Handy–Bessis bounds for the double well x¹⁰ − 0.5x⁸

A particle on the whole line has H = ½p² + V, with V = x¹⁰ − 0.5x⁸ and ħ = m = 1. V has local minima of −0.00256 at x ≈ ±0.632; a local maximum of 0 at x = 0. Bound the lowest level, E₀.

Bounds, including derived ones, are rounded outwards (lower ones down, upper ones up). Widths come from the printed numbers.

The lowest state has no node, so μₜ = ∫xᵗψ dx are the moments of a positive measure. For a test function h, (H − E)h = R with
  R = −0.5h″ + (x¹⁰ − 0.5x⁸ − E)h.
At E = E₀, ∫Rψ dx = 0. Taking h = xᵗ for even t gives
  μₜ₊₁₀ − 0.5μₜ₊₈ − Eμₜ − 0.5t(t − 1)μₜ₋₂ = 0
With μ₀ = 1, in terms of E, μ₂, μ₄, μ₆ and μ₈,
  μ₁₀ = E + 0.5μ₈
  μ₁₂ = 1 + 0.5E + Eμ₂ + 0.25μ₈
  μ₁₄ = 0.5 + 0.25E + 6μ₂ + 0.5Eμ₂ + Eμ₄ + 0.125μ₈
  μ₁₆ = (4 + 2E + 48μ₂ + 4Eμ₂ + 240μ₄ + 8Eμ₄ + 16Eμ₆ + μ₈)/16
  μ₁₈ = (4 + 2E + 48μ₂ + 4Eμ₂ + 240μ₄ + 8Eμ₄ + 896μ₆ + 16Eμ₆ + μ₈ + 32Eμ₈)/32

Their Hankel matrix must be positive. For instance,
  μ₆μ₁₀ − μ₈² = Eμ₆ + 0.5μ₆μ₈ − μ₈² ≥ 0
  μ₈μ₁₂ − μ₁₀² = −E² + μ₈ − 0.5Eμ₈ + Eμ₂μ₈ ≥ 0
Where that fails, some h has R > 0, which the integral above forbids at E₀. At E = 0.3,
  h = x⁴ − 10x² + 26
  h″ = 12x² − 20
  R = x¹⁴ − 10.5x¹² + 31x¹⁰ − 13x⁸ − 0.3x⁴ − 3x² + 2.2
R is positive, with minimum 0.54 at x ≈ ±0.758. As h > 0 too, the local energy E + R/h exceeds E, and E₀ > 0.3 (Barta).
At E = 0.6,
  h = x⁸ + 10x⁶ − 200x² + 332
  h″ = 56x⁶ + 300x⁴ − 400
  R = x¹⁸ + 9.5x¹⁶ − 5x¹⁴ − 200x¹² + 432x¹⁰ − 166.6x⁸ − 34x⁶ − 150x⁴ + 120x² + 0.8
R is positive, with minimum 0.80 at x = 0. Also h > 0, so E₀ > 0.6.
At E = 0.9,
  h = x⁶ − 15x⁴ + 70x² − 80
  h″ = 30x⁴ − 180x² + 140
  R = x¹⁶ − 15.5x¹⁴ + 77.5x¹² − 115x¹⁰ + 40x⁸ − 0.9x⁶ − 1.5x⁴ + 27x² + 2
R is positive, with minimum 2.0 at x = 0. Here h changes sign at x ≈ ±1.30. Kept only where h < 0, so that hR < 0, the test function is a trial state of energy below E, so E₀ < 0.9.
At E = 0.7,
  h = x¹⁰ − 5x⁸ + 5x⁶ − 10x⁴ + 79x² − 114.8
  h″ = 90x⁸ − 280x⁶ + 150x⁴ − 120x² + 158
  R = x²⁰ − 5.5x¹⁸ + 7.5x¹⁶ − 12.5x¹⁴ + 84x¹² − 155x¹⁰ + 15.9x⁸ + 136.5x⁶ − 68x⁴ + 4.7x² + 1.36
R is positive, with minimum 0.095 at x ≈ ±0.582. Here h changes sign at x ≈ ±1.55, so E₀ < 0.7.
The table has the best bounds found as more moments are used, each with an exactly checked h. Diagonalization guides the search for E. The interval's width is relative to the first excitation energy, E₁ − E₀ ≈ 1.97.

moments up to | largest parity block | E₀ | width | seconds
x¹⁰ | 3 | ≥ −0.01 | — | 0.02
x¹² | 4 | ≥ −0.01 | — | 0.02
x¹⁴ | 4 | ≥ 0.40 | — | 0.03
x¹⁶ | 5 | [0.60, 0.86] | 0.13 | 0.03
x²⁰ | 6 | [0.625, 0.688] | 0.032 | 0.04
x²⁴ | 7 | [0.6649, 0.683] | 0.0092 | 0.05
x²⁸ | 8 | [0.6658, 0.6695] | 0.0019 | 0.06
x³² | 9 | [0.66876, 0.6695] | 3.8×10⁻⁴ | 0.07
x⁴⁰ | 11 | [0.6688794, 0.668904] | 1.2×10⁻⁵ | 0.1

Any positive factor may multiply both the measure and the test function, which changes the recursion. With moments up to x¹⁶, and factors scaled to the diagonalized state's size:

factor | E₀ | width
exp(−0.4x²) | [0.52, 0.89] | 0.19
exp(−x²) | [0.40, 0.76] | 0.18
exp(−3x²) | [0.54, 1.12] | 0.29
exp(−0.3x⁴) | [0.44, 0.76] | 0.16
exp(−x⁴) | [0.47, 0.79] | 0.16
exp(−2x⁴) | ≤ 1.06 | —

None of these factors narrows the interval.

E₀ is concave in the coefficient of x¹⁰ in V, with slope ⟨x¹⁰⟩. The same method gives E₀ ≥ 0.658368 at 0.94 and E₀ ≥ 0.678688 at 1.06. The chords to E₀ ≤ 0.668904 at 1 put ⟨x¹⁰⟩ in [0.163, 0.176], and diagonalization gives 0.169.

Let E* be the lowest level for odd states. With test functions x h,
  R = −0.5h″ − x⁻¹h′ + (x¹⁰ − 0.5x⁸ − E)h
  μₜ₊₁₀ − 0.5μₜ₊₈ − Eμₜ − 0.5t(t + 1)μₜ₋₂ = 0
  μ₁₀ = E + 0.5μ₈
  μ₁₂ = 3 + 0.5E + Eμ₂ + 0.25μ₈
  μ₁₄ = 1.5 + 0.25E + 10μ₂ + 0.5Eμ₂ + Eμ₄ + 0.125μ₈
At E = 2.6,
  h = x¹² − 10x¹⁰ + 35x⁸ − 56x⁶ + 100x⁴ − 274.5x² + 304.9
  h′ = 12x¹¹ − 100x⁹ + 280x⁷ − 336x⁵ + 400x³ − 549x
  h″ = 132x¹⁰ − 900x⁸ + 1960x⁶ − 1680x⁴ + 1200x² − 549
  R = x²² − 10.5x²⁰ + 40x¹⁸ − 73.5x¹⁶ + 128x¹⁴ − 327.1x¹² + 390.15x¹⁰ + 306.55x⁸ − 1114.4x⁶ + 916x⁴ − 286.3x² + 30.76
R is positive, with minimum 0.34 at x ≈ ±1.03. Also h > 0, so E* > 2.6.
At E = 2.8,
  h = x⁸ − 4x⁶ − 10x⁴ + 65x² − 75.7
  h′ = 8x⁷ − 24x⁵ − 40x³ + 130x
  h″ = 56x⁶ − 120x⁴ − 120x² + 130
  R = x¹⁸ − 4.5x¹⁶ − 8x¹⁴ + 70x¹² − 108.2x¹⁰ + 35.05x⁸ − 24.8x⁶ + 112x⁴ − 82x² + 16.96
R is positive, with minimum 0.46 at x ≈ ±0.662. Here h changes sign at x ≈ ±1.50, so E* < 2.8.
Moments up to x⁴⁰ put E* in [2.641029, 2.64110], and E* − E₀ in [1.9721250, 1.9722206].